Stretching zero-point energy of thioformamide

Consider the 5 bonds of thioformamide (SMILES NC=S), leaving out all other motion: 1 is C–S (1.642 Å, a = 1.79 Å⁻¹); 2 is C–N (1.345 Å, a = 2.03 Å⁻¹); 3 is C–H (1.104 Å, a = 1.97 Å⁻¹); 4 is N–H (1.013 Å, a = 2.14 Å⁻¹); 5 is N–H (1.016 Å, a = 2.13 Å⁻¹). With Δrᵢ a bond's extension and aᵢ its Morse parameter, let xᵢ = aᵢΔrᵢ ∈ ℝ, pᵢ = −i∂/∂xᵢ and yᵢ = 1 − exp(−xᵢ). Wilson's kinetic matrix and B3LYP/def2-SVP force constants, rounded and without couplings under 0.4%, give symmetric matrices g and f. In cm⁻¹, H = p·gp + y·fy, with

p·gp = 6.19p₁² + 10.8p₂² + 70.4p₃² + 82.1p₄² + 81.3p₅² − 6p₁p₂ − 5.2p₁p₃ − 4.3p₂p₃ − 5.5p₂p₄ − 5.1p₂p₅ − 5.3p₄p₅,
y·fy = 48400(y₁² + y₂²) + 33900y₃² + 40300(y₄² + y₅²) + 11000y₁y₂ + 2500y₁y₃ − 390y₁y₅ + 2100y₂y₃ + 1000y₂y₄ + 1900y₂y₅ − 570y₄y₅.

Bound its lowest eigenvalue E. All claims are about this model, not about experiment.

Bounds, including any figure marked "at least", are rounded outwards (lower ones down, upper ones up); within lower bounds, ε and d·η/2 are rounded up, and the bonds' energies down. The percentages below come from the printed numbers.

Uncoupled, each bond would be a Morse oscillator with energy √(gᵢᵢfᵢᵢ) − gᵢᵢ/4, in all 545.806 + 720.294 + 1527.250 + 1798.439 + 1789.755 = 6381.544. Since |2gᵢⱼpᵢpⱼ| ≤ ε(gᵢᵢpᵢ² + gⱼⱼpⱼ²) for ε = |gᵢⱼ|/√(gᵢᵢgⱼⱼ), and likewise for f, paying for the cross terms leaves the shares (0.508, 0.375, 0.797, 0.874, 0.88) of the gᵢᵢ and (0.85, 0.826, 0.943, 0.98, 0.965) of the fᵢᵢ. So E ≥ 358.88 + 401.37 + 1325.25 + 1665.48 + 1650.13 = 5401.11, and with one quantum in bond 1 the next level is at least 6114.17.

Completing a square with any vector field F(x) gives p·gp ≥ div F − F·g⁻¹F. Take F = N(y − η) for a matrix N with diagonal d, so that div F = Σdᵢ(1 − yᵢ), and put η = f⁻¹d/2. What remains is a quadratic form, and

E ≥ tr N − d·η/2 whenever f − Nᵀg⁻¹N ⪰ 0.

For N = diag(377.1, 491.8, 1435.9, 1716.5, 1715.3) that matrix has the pivots 21000, 20400, 2360, 2830, 4.10, and E ≥ 5736.6 − 53.20. The choice N = √(gf) makes the matrix vanish. Its trace is half the sum of the harmonic frequencies 973.5, 1462.1, 3088.3, 3557.2, 3701.2, which before their rounding is at least 6391.11. It has d = (521.39, 700.20, 1542.52, 1817.98, 1809.03) and η = (0.00426, 0.00559, 0.0224, 0.0226, 0.0225), whose unrounded values give d·η/2 ≤ 61.29.

From above, take the product of exp(−bᵢ(1 − mᵢ)xᵢ + bᵢyᵢ), with b = (88.43, 66.94, 21.94, 22.16, 22.26) and means ⟨y⟩ = m = (0.00451, 0.00579, 0.0224, 0.0227, 0.0225). Its energy is 3160.36 (kinetic) + 3160.61 (variances) + 61.65 (m·fm). Ritz's method multiplies it by polynomials in y. Each distance below is to the best opposite bound, 6329.82 or 6329.99, relative to the anharmonic correction 61.29.

method | bound | distance | time
N diagonal | ≥ 5683.40 | 1050% | 20 ms
N on bonds that meet (17 entries) | ≥ 6325.0 | 8.1% | 30 ms
N full (25 entries) | ≥ 6329.82 | 0.28% | 7 ms
degree 0 (1 function) | ≤ 6382.7 | 86% | 30 ms
degree 2 (21 functions) | ≤ 6332.5 | 4.4% | 30 ms
degree 4 (126 functions) | ≤ 6330.12 | 0.49% | 50 ms
degree 6 (462 functions) | ≤ 6330.00 | 0.29% | 50 ms
degree 8 (1287 functions) | ≤ 6329.99 | 0.28% | 90 ms

Temple's inequality cannot start, since 6114.17 is 216 below the trial energy. So 6329.82 ≤ E ≤ 6329.99 for thioformamide, and the uncoupled value is too high by at least 51.

Forcing some entries of N to zero, and maximizing its trace again, shows what the 5 kinds of pair with the largest |NᵢⱼNⱼᵢ| are worth; the loss is the fall in the lower bound. Couplings are relative to the geometric mean of the diagonal, and the correlation of the y's is the Ritz state's.

pairs | bonds | in g | in f | correlation | loss
(1,2) | C–S, C–N | −0.367 | 0.114 | −0.246 | 170
(2,4) | C–N, N–H | −0.092 | 0.011 | −0.048 | 69
(4,5) | N–H, N–H | −0.032 | −0.007 | −0.013 | 71
(1,3) | C–S, C–H | −0.125 | 0.031 | −0.069 | 79
(2,5) | C–N, N–H | −0.086 | 0.022 | −0.050 | 50

For other masses, recalculate the full N, and the Ritz value at degree 8 with b and m adapted to the new g. A deuteron on bond 3 makes g₃₃ = 37.97 and 5922.24 ≤ E ≤ 5922.42. A deuteron on bond 4 makes g₄₄ = 43.83 and 5847.32 ≤ E ≤ 5847.50. A deuteron on bond 5 makes g₅₅ = 43.39 and 5849.55 ≤ E ≤ 5849.73. In this model deuterium therefore prefers bond 4 (N–H), by at least 2.0 cm⁻¹.

Gaps and ratios use the printed bounds unless stated. Intermediate decimals and uncertified values are each rounded from full precision. The final lower bound is that of the full N, kept to eight decimals.